Freezing one spin at a time: a lower bound for an acyclic C₁₃H₁₅ cation in the Hubbard model

The neutral parent is C₁₃H₁₅, with the SMILES [CH2]C(=C)C(C=C)=CC=C(C=C)C=C. Its 13 carbons, numbered in that order, have one π orbital each, and the 12 bonds are 1–2–3, 4–5–6, 7–8–9–10–11, 12–13, 2–4, 4–7 and 9–12. The Hamiltonian is H = −t Σ hᵢⱼ + U Σ nᵢ↑nᵢ↓, where hᵢⱼ = Σσ (c†ᵢσ cⱼσ + h.c.) hops along a bond. Here t = 1 and U = 1, so energies are in units of t.

We bound E₀, the lowest energy of this finite lattice model with 12 π electrons, from below using only 13×13 matrices.

Bounds are rounded outwards (lower ones down, upper ones up), unless marked “about”. Gaps and percentages come from the printed numbers.

The Hückel levels are ±2.164, ±1.923, ±1.243, ±1 (twice), ±0.274 and 0, so 12 free electrons close a shell below a gap of 0.274. Minimizing the one-body part and the interaction separately gives about −15.21. From above, the best determinant found, with Sᶻ = 1, gives −12.352 and a matrix-product state of bond dimension 200 gives E₀ ≤ −12.571, a correlation energy of 0.219.

Every multiplet has a state with six electrons of each spin. Write H = H↑ + H↓, where H↑ has the up spins' one-body terms and half of the interaction. The down electrons don't move in H↑ (a Falicov–Kimball model), so its minimum is found by freezing them on six atoms, raising those by 0.5, and filling the lowest six levels. H↓ has the same minimum. There are 1,716 patterns, in 764 symmetry classes, and all were bounded in interval arithmetic in 0.07 s. These are the lowest eight and the highest two. A bond is cut if just one of its ends holds a frozen electron.

frozen on | equivalent patterns | bonds cut | moving electrons there | energy ≥
{1, 3, 4, 6, 8, 10} | 2 | 10 | 1.81 | −6.5388
{1, 3, 4, 6, 10, 12} | 1 | 10 | 1.85 | −6.5245
{1, 3, 6, 8, 10, 12} | 1 | 9 | 1.86 | −6.5194
{1, 3, 7, 9, 11, 13} | 1 | 9 | 1.87 | −6.5189
{1, 3, 5, 9, 11, 13} | 1 | 9 | 1.88 | −6.5148
{1, 3, 4, 8, 10, 12} | 1 | 11 | 1.90 | −6.5102
{1, 3, 4, 6, 8, 11} | 2 | 9 | 1.90 | −6.5065
{1, 3, 5, 7, 11, 13} | 1 | 8 | 1.91 | −6.5057
{5, 6, 7, 8, 10, 11} | 2 | 4 | not unique | −6.1514
{5, 6, 10, 11, 12, 13} | 1 | 3 | 2.82 | −6.1465

With {1, 3, 4, 6, 8, 10} frozen, the filled levels are −1.957, −1.756, −1.030, −0.893, −0.781 and −0.122, and the next is 0.500. Before rounding, the filled levels add up to the table's first energy, so E₀ ≥ 2×(−6.5388) = −13.0776. That closes 81% of the distance from −15.21 to the upper bound and leaves 231% of the correlation energy.

Nothing yet makes the frozen and the moving electrons share one density, as the two spins do at Sᶻ = 0 in any multiplet. Adding Σ wᵢ(nᵢ↑ − nᵢ↓) to H↑ and subtracting it from H↓ leaves H unchanged, and keeps the halves mirror images. A moving electron now pays wᵢ and a frozen one −wᵢ. The table gives mean densities per spin and atom for the pattern above, each rounded on its own, and tuned values of w, with w₁ = 0.

equivalent atoms | frozen | moving | trial state | w
1, 3 | 1 | 0.19 | 0.48 | 0
2 | 0 | 0.58 | 0.49 | 0.1
4 | 1 | 0.36 | 0.43 | 0.07
5 | 0 | 0.60 | 0.48 | 0.09
6 | 1 | 0.32 | 0.44 | 0.07
7 | 0 | 0.63 | 0.45 | 0.08
8 | 1 | 0.36 | 0.45 | 0.08
9 | 0 | 0.62 | 0.44 | 0.07
10, 12 | 1/2 | 0.44 | 0.48 | 0.09
11, 13 | 0 | 0.63 | 0.44 | 0.07

lowest patterns now | bonds cut | filled levels' sum ≥ | Σw over the pattern | energy ≥
{1, 3, 6, 8, 10, 12} | 9 | −6.0728 | 0.33 | −6.4028
{4, 6, 8, 9, 11, 13} | 9 | −5.9698 | 0.43 | −6.3998
{1, 2, 5, 8, 10, 12} | 10 | −5.9495 | 0.45 | −6.3995
{1, 3, 5, 8, 10, 12} | 10 | −6.0493 | 0.35 | −6.3993
{1, 3, 4, 6, 8, 10} | 10 | −6.0888 | 0.31 | −6.3988
{1, 2, 6, 8, 10, 12} | 9 | −5.9683 | 0.43 | −6.3983

So E₀ ≥ 2×(−6.4028) = −12.8056, and the gap shrinks by 54%, to 107% of the correlation energy. For other U and electron numbers N the same steps give:

U | N | a lowest pattern at w = 0 | bonds cut | E₀ ≥ | with tuned w | E₀ ≤ (determinant)
−4 | 12 | {2, 5, 7, 9, 11, 13} | 12 | −32.024 | −31.807 | −29.574
0.5 | 12 | {1, 3, 4, 6, 8, 10} | 10 | −14.055 | −13.895 | −13.771
2 | 12 | {1, 3, 4, 6, 8, 10} | 10 | −11.496 | −11.102 | −9.875
4 | 12 | {1, 3, 4, 6, 8, 10} | 10 | −9.295 | −8.821 | −6.429
8 | 12 | {1, 3, 6, 8, 10, 12} | 9 | −7.079 | −6.572 | −3.988
16 | 12 | {1, 3, 4, 6, 11, 13} | 8 | −5.533 | −5.041 | −2.860
1 | 10 | {1, 3, 6, 11, 13} | 5 | −13.389 | −12.887 | −12.643
1 | 14 | {2, 5, 7, 9, 10, 11, 13} | 10 | −12.078 | −11.806 | −11.352